O(6) quantum rotors on the checkerboard lattice

Each site of the infinite checkerboard lattice (a square lattice with both diagonals in every second square) has a unit vector n with 6 components, whose squared angular momentum L² has levels l(l + 4). A site has 4 square bonds and 2 diagonal bonds.
H = ½ Σ L_i² − 6 Σ_square n_i·n_j − (3/2) Σ_diagonal n_i·n_j.
Bound the ground-state energy per site, e.

Bounds are rounded outwards (lower ones down, upper ones up). Gaps come from the printed bounds.

Write the coupling as −(27/2)n·γn, where the matrix γ has 2/9 on square bonds and 1/18 on diagonal bonds. Then −1 ≤ γ ≤ 1, and dropping L² gives e ≥ −27/2. Next give each bond the share |γ_ij| of its ends' kinetic energy. Its ground state is rotation invariant, and there it is |γ_ij| times the pendulum L² − 27 cos θ, with cos θ = n_i·n_j, which is tridiagonal on the zonal harmonics C_l, since cos θ C_l = ((l + 4)C_(l+1) + l C_(l−1))/(2l + 4). Its off-diagonal entries are negative, so putting any positive numbers in place of the C_l bounds it by the least ratio of a row's value to its C_l. Successive ratios C_l/C_(l−1) = 0.467, 0.355, 0.276, 0.224, 0.24, 1, 1, … give at least −12.64. The shares add up to ½ per site, so e ≥ −6.320.

Completing a square gives L_i² ≥ div F_i − F_i² for any tangent field F_i. For a matrix B = b(γ), let F_i be the part of (Bn)_i tangent to the sphere, and s = n_i·(Bn)_i. Then L_i² ≥ 5(B_ii − s) + s² − (Bn)_i², and s² − 5s ≥ −25/4. What is left of H is a quadratic form in unit vectors, which its extreme eigenvalue bounds, so
e ≥ (5/2) tr b − 25/8 − ½ max(b² + 27γ),
with the trace taken per site and the maximum over −1 ≤ γ ≤ 1. Closed walks, with steps u = 2/9 and v = 1/18, give tr γ² = 4u² + 2v² = 11/54, tr γ³ = 12u²v = 8/243, tr γ⁴ = 36u⁴ + 40u²v² + 6v⁴ ≈ 0.0939, tr γ⁵ = 240u⁴v + 100u²v³ ≈ 0.0334 and tr γ⁶ = 400u⁶ + 1140u⁴v² + 264u²v⁴ + 20v⁶ ≈ 0.0569, while tr γ = 0.
b = 4.5 − 3γ has tr b = 4.5 and b² + 27γ = 20.25 + 9γ² ≤ 29.25, so e ≥ −6.500.
b = 5.2 − 2.97γ − 1.56γ² has tr b ≈ 4.88222 and b² + 27γ = 27.04 − 3.888γ − 7.4031γ² + 9.2664γ³ + 2.4336γ⁴ ≤ 27.452, so e ≥ −4.646.
b = 5.22 − 2.63γ − 1.29γ² − 0.8γ³ has tr b ≈ 4.93088 and b² + 27γ = 27.2484 − 0.4572γ − 6.5507γ² − 1.5666γ³ + 5.8721γ⁴ + 2.064γ⁵ + 0.64γ⁶ ≤ 27.257, so e ≥ −4.427.
The spherical model's b = √(27 − 27γ) has tr b ≥ 5.0068 by Gauss quadrature, so e ≥ −4.108, which is the spin-wave energy less 25/8.

From above, independent rotors with |ψ|² = exp(κ cos θ) have ⟨cos θ⟩ = m(κ) = I₃(κ)/I₂(κ) and energy (5/8)κm − (27/2)m². At κ = 7.9, m = 0.7176 and e ≤ −3.408. The bound from a Jastrow state, |ψ|² = exp(−0.24 × potential energy), is only −1.282. If |ψ|² is the distribution of the directions of correlated Gaussian vectors, the bound is only −3.106.

The table collects the lower bounds, by the degree of b. Gaps to −3.408 are relative to the best trial state's |e|, 3.408.
method | e ≥ | gap | seconds
single bonds | −6.320 | 85% | –
degree 1 | −6.500 | 91% | 0.003
degree 2 | −4.646 | 36% | 0.005
degree 3 | −4.427 | 30% | 0.006
degree 5 | −4.213 | 24% | 0.01
degree 8 | −4.138 | 21% | 0.05
square root | −4.108 | 21% | 0.1
So −4.108 ≤ e ≤ −3.408. Second-order perturbation theory gives −(2 × 36 + 9/4)/30 ≈ −2.475, above a trial state. Spin waves give −27/2 + 5/2 × 5.007 ≈ −0.98, above a trial state.

With the coupling scaled, and the better lower bound's gap relative to the size of the upper bound:
factor | e ≥ (bonds) | e ≥ (square root) | e ≤ | state | gap
1/8 | −0.1840 | −0.0489 | −0.0373 | Jastrow | 31%
1/4 | −0.679 | −0.210 | −0.143 | Gaussian | 47%
1/2 | −2.23 | −1.03 | −0.66 | Gaussian | 56%
2 | −16.03 | −12.43 | −11.48 | product | 8.3%
4 | −37.69 | −32.10 | −30.86 | product | 4.0%
16 | −181.40 | −169.06 | −166.86 | product | 1.3%